Local energies for two electrons on two triangles that share a side

The bonds ⟨ij⟩ are 1–2, 1–3, 2–3, 2–4, 3–4. An up and a down electron hop with amplitude −t, and have energy U on the same site and V on bonded sites. Enclose the lowest eigenvalue E₀ for
  (a) t = 1; U = 2; V = −4
  (b) t = 1; U = 6; V = −4
  (c) t = 1; U = 4; V = 0

Bounds are rounded outwards (lower ones down, upper ones up). Percentages come from the rounded numbers as printed.

(a) Let ψ depend on the particles' sites, in the order named. No off-diagonal element is positive, so by Perron–Frobenius some ground state is nonnegative and has every symmetry. Up to the site permutations (1 4) and (2 3), and exchanging the electrons, the amplitudes (with their weights) are ψ₁ on [1,1] (2), ψ₂ on [1,2] (8), ψ₃ on [1,4] (2), ψ₄ on [2,2] (2), ψ₅ on [2,3] (2). The weight w counts the configurations that share an amplitude. H is symmetric for the squared norm Σ wψ², and ⟨H⟩ = Σ wψ(Hψ)/Σ wψ². On the amplitudes, H acts as
  (Hψ)₁ = 2ψ₁ − 4ψ₂
  (Hψ)₂ = −ψ₁ − 5ψ₂ − ψ₃ − ψ₄ − ψ₅
  (Hψ)₃ = −4ψ₂
  (Hψ)₄ = −4ψ₂ + 2ψ₄ − 2ψ₅
  (Hψ)₅ = −4ψ₂ − 2ψ₄ − 4ψ₅
The row sums are −2, −9, −4, −4, −10, so E₀ ≥ −10 (Gershgorin).

For any positive ψ, the lowest level is a weighted average of the entry-by-entry ratios Hψ/ψ, as the overlap of ψ with that nonnegative ground state shows. So the least ratio is a lower bound (Barta), while ⟨H⟩ is an upper bound. ψ = (2, 4, 2, 3, 6) gives Hψ = (−12, −33, −16, −22, −46), with ratios of about −6, −8.25, −8, −7.33, −7.67. The least gives E₀ ≥ −33/4 = −8.25, and ⟨H⟩ = (−48 − 1056 − 64 − 132 − 552)/(8 + 128 + 8 + 18 + 72) = −926/117 ≤ −7.9145.

ψ = (3, 6, 3, 4, 8) gives Hψ = (−18, −48, −24, −32, −64), with ratios −6, −8, −8, −8, −8. The least gives E₀ ≥ −8, and ⟨H⟩ = (−108 − 2304 − 144 − 256 − 1024)/(18 + 288 + 18 + 32 + 128) = −959/121 ≤ −7.9256.

ψ = (24, 59, 30, 40, 80) gives Hψ = (−188, −469, −236, −316, −636), with ratios of about −7.83, −7.95, −7.87, −7.9, −7.95. The least gives E₀ ≥ −7.95, and ⟨H⟩ = (−9024 − 221368 − 14160 − 25280 − 101760)/(1152 + 27848 + 1800 + 3200 + 12800) = −7.94.

Hence −7.95 ≤ E₀ ≤ −7.94, a gap of 0.25% of the trial energy's depth below the best unsymmetrized configuration (at −4). Numerically (uncertified) E₀ ≈ −7.9401, so the lower bound has 99% of the slack.

(b) Now
  (Hψ)₁ = 6ψ₁ − 4ψ₂
  (Hψ)₂ = −ψ₁ − 5ψ₂ − ψ₃ − ψ₄ − ψ₅
  (Hψ)₃ = −4ψ₂
  (Hψ)₄ = −4ψ₂ + 6ψ₄ − 2ψ₅
  (Hψ)₅ = −4ψ₂ − 2ψ₄ − 4ψ₅
The row sums are 2, −9, −4, 0, −10, so E₀ ≥ −10.

ψ = (1, 2, 1, 1, 3) gives Hψ = (−2, −16, −8, −8, −22), with ratios of about −2, −8, −8, −8, −7.33. The least gives E₀ ≥ −8, and ⟨H⟩ = (−4 − 256 − 16 − 16 − 132)/(2 + 32 + 2 + 2 + 18) = −53/7 ≤ −7.5714.

ψ = (4, 12, 7, 6, 16) gives Hψ = (−24, −93, −48, −44, −124), with ratios of about −6, −7.75, −6.86, −7.33, −7.75. The least gives E₀ ≥ −31/4 = −7.75, and ⟨H⟩ = (−192 − 8928 − 672 − 528 − 3968)/(32 + 1152 + 98 + 72 + 512) = −7144/933 ≤ −7.6570.

ψ = (18, 61, 32, 30, 83) gives Hψ = (−136, −468, −244, −230, −636), with ratios of about −7.56, −7.67, −7.625, −7.67, −7.66. The least gives E₀ ≥ −468/61 ≥ −7.6722, and ⟨H⟩ = (−4896 − 228384 − 15616 − 13800 − 105576)/(648 + 29768 + 2048 + 1800 + 13778) ≤ −7.6656.

Hence −7.6722 ≤ E₀ ≤ −7.6656, a gap of 0.18% of the trial energy's depth below the best unsymmetrized configuration (at −4). Numerically E₀ ≈ −7.66565, so the lower bound has over 99% of the slack.

(c) Now
  (Hψ)₁ = 4ψ₁ − 4ψ₂
  (Hψ)₂ = −ψ₁ − ψ₂ − ψ₃ − ψ₄ − ψ₅
  (Hψ)₃ = −4ψ₂
  (Hψ)₄ = −4ψ₂ + 4ψ₄ − 2ψ₅
  (Hψ)₅ = −4ψ₂ − 2ψ₄
The row sums are 0, −5, −4, −2, −6, so E₀ ≥ −6.

ψ = (2, 4, 4, 3, 5) gives Hψ = (−8, −18, −16, −14, −22), with ratios of about −4, −4.5, −4, −4.67, −4.4. The least gives E₀ ≥ −14/3 ≥ −4.6667, and ⟨H⟩ = (−32 − 576 − 128 − 84 − 220)/(8 + 128 + 32 + 18 + 50) = −260/59 ≤ −4.4067.

ψ = (5, 10, 9, 8, 13) gives Hψ = (−20, −45, −40, −34, −56), with ratios of about −4, −4.5, −4.44, −4.25, −4.31. The least gives E₀ ≥ −9/2 = −4.5, and ⟨H⟩ = (−200 − 3600 − 720 − 544 − 1456)/(50 + 800 + 162 + 128 + 338) = −3260/739 ≤ −4.4113.

ψ = (26, 54, 49, 42, 68) gives Hψ = (−112, −239, −216, −184, −300), with ratios of about −4.31, −4.43, −4.41, −4.38, −4.41. The least gives E₀ ≥ −239/54 ≥ −4.4260, and ⟨H⟩ = (−5824 − 103248 − 21168 − 15456 − 40800)/(1352 + 23328 + 4802 + 3528 + 9248) ≤ −4.4132.

Hence −4.4260 ≤ E₀ ≤ −4.4132, a gap of 0.29% of the trial energy's depth below the best unsymmetrized configuration (at 0). Numerically E₀ ≈ −4.4133, so the lower bound has over 99% of the slack.